Rydberg blockade on a king's graph with vacancies (23 atoms), at detuning Δ = 2

23 atoms sit on a square grid of spacing 1 (dots are empty):
  1  2  3  4  5  6
  .  7  8  9  .  .
 10  .  . 11  . 12
 13 14 15 16 17  .
 18 19 20 21 22 23
A radius of 1.6 blockades 48 pairs. No such pair may be doubly excited. In units of half the Rabi frequency, H = −Σ σˣᵢ − Δk on the allowed configurations, where k counts excited atoms and Δ = 2. Bound the lowest energy E₀.

Bounds, including those on Hψ/ψ, ⟨k⟩ and the cliques' levels, are rounded outwards (lower ones down, upper ones up). Widths come from the printed bounds.

Keeping the blockade only inside the cliques {1,2,7}, {3,4,8,9}, {5,6}, {10}, {11}, {12}, {13,14,18,19}, {15,16,20,21}, {17,22,23} enlarges the space, which can only lower the energy. Each clique is then a superatom whose drive grows as √size, with lowest level −(2 + √(4 + 4×4))/2 > −3.237, −(2 + √(4 + 4×3))/2 = −3, −(2 + √(4 + 4×2))/2 > −2.733 and −(2 + √(4 + 4×1))/2 > −2.415, so E₀ ≥ −3×3.237 − 2×3 − 2.733 − 3×2.415 = −25.689.

Off-diagonal elements are ≤ 0, so E₀ ≥ min Hψ/ψ for any ψ > 0 (Barta). The N(k) configurations with k excitations leave at most F(k) atoms free to be excited. Take ψ = 1ᵏ. Then Hψ/ψ (last column) is lowest for an excited set that leaves the most free:
k | N | such a set | its free atoms | F | −k − 2k − F ≥
0 | 1 | {} | {1…23} | 23 | −23
1 | 23 | {6} | {1,2,3,4,7…23} | 21 | −24
2 | 205 | {6,12} | {1,2,3,4,7…11,13,14,15,16,18…23} | 19 | −25
3 | 912 | {6,12,23} | {1,2,3,4,7…11,13,14,15,16,18,19,20,21} | 17 | −26
4 | 2198 | {1,6,12,23} | {3,4,8,9,10,11,13,14,15,16,18,19,20,21} | 14 | −26
5 | 2965 | {1,6,10,12,18} | {3,4,8,9,11,15,16,20,21,22,23} | 11 | −26
6 | 2266 | {1,6,10,12,18,23} | {3,4,8,9,11,15,16,20,21} | 9 | −27
7 | 953 | {1,3,5,10,12,18,23} | {11,15,16,20,21} | 5 | −26
8 | 200 | {1,3,5,10,11,12,18,20} | {22,23} | 2 | −26
9 | 16 | {1,3,5,10,11,12,18,20,22} | {} | 0 | −27
So this ψ gives E₀ ≥ −27.00. From above, ψ = 2.2ᵏ weights the rows by N×4.84ᵏ, mostly k = 5 (4.3%), k = 6 (16.1%), k = 7 (32.7%), k = 8 (33.2%) and k = 9 (12.9%). The unrounded weights give ⟨k⟩ ≥ 7.319, so E₀ ≤ −(2 + 2/2.2)⟨k⟩ ≤ −21.29.

Now let ψ be any function of k. Barta gives E₀ ≥ −26.31 if every ratio r(k) = ψ(k+1)/ψ(k) has F(k)r(k) ≤ 26.31 − 2k − k/r(k−1). Rounding each down:
  r(0) = 26.31/23 → 1.143
  r(1) = (26.31 − 2 − 1/1.143)/21 → 1.115
  r(2) = (26.31 − 4 − 2/1.115)/19 → 1.079
  r(3) = (26.31 − 6 − 3/1.079)/17 → 1.031
  r(4) = (26.31 − 8 − 4/1.031)/14 → 1.03
  r(5) = (26.31 − 10 − 5/1.03)/11 → 1.041
  r(6) = (26.31 − 12 − 6/1.041)/9 → 0.949
  r(7) = (26.31 − 14 − 7/0.949)/5 → 0.986
  r(8) = (26.31 − 16 − 8/0.986)/2 → 1.098
and finally 26.31 − 18 − 9/1.098 ≈ 0.11 ≥ 0. This is a tridiagonal eigenproblem with squared off-diagonals (k+1)F(k) = 23, 42, 57, 68, 70, 66, 63, 40, 18. Rayleigh's upper bound replaces F(k) by its mean (k+1)N(k+1)/N(k), giving 23, 2²×205/23 ≈ 35.7, 3²×912/205 ≈ 40.0, 4²×2198/912 ≈ 38.6, 5²×2965/2198 ≈ 33.7, 6²×2266/2965 ≈ 27.5, 7²×953/2266 ≈ 20.6, 8²×200/953 ≈ 13.4, 9²×16/200 ≈ 6.48.

Barta's and Rayleigh's bounds, each optimized separately, with parameters counted after symmetry and widths relative to the 4.9153 that driving provably gains below −18:
  ψ(k), from the two tridiagonal eigenvalues (9 parameters): [−26.3007, −21.3628], 100%
  a factor per excited atom (23 parameters, 0.2 s): [−24.3769, −22.8188], 32%
  × a function of k (31 parameters, 0.2 s): [−24.1175, −22.8218], 26%
  × a factor per free atom (49 parameters, 4 s): [−23.2130, −22.9022], 6.3%
  × pair factors at distance 2 in the blockade graph (95 parameters, 39 s): [−23.1253, −22.9037], 4.5%
  eigenvector (all 9739 configurations): [−22.9154, −22.9153]

Eigenvectors also give E₀ ≥ −21.1283 at Δ = 1.75 and −24.7691 at 2.25. By concavity in Δ, the ground state's ⟨k⟩ lies between 4(22.9153 − 21.1283) = 7.148 and 4(24.7691 − 22.9153) = 7.4152.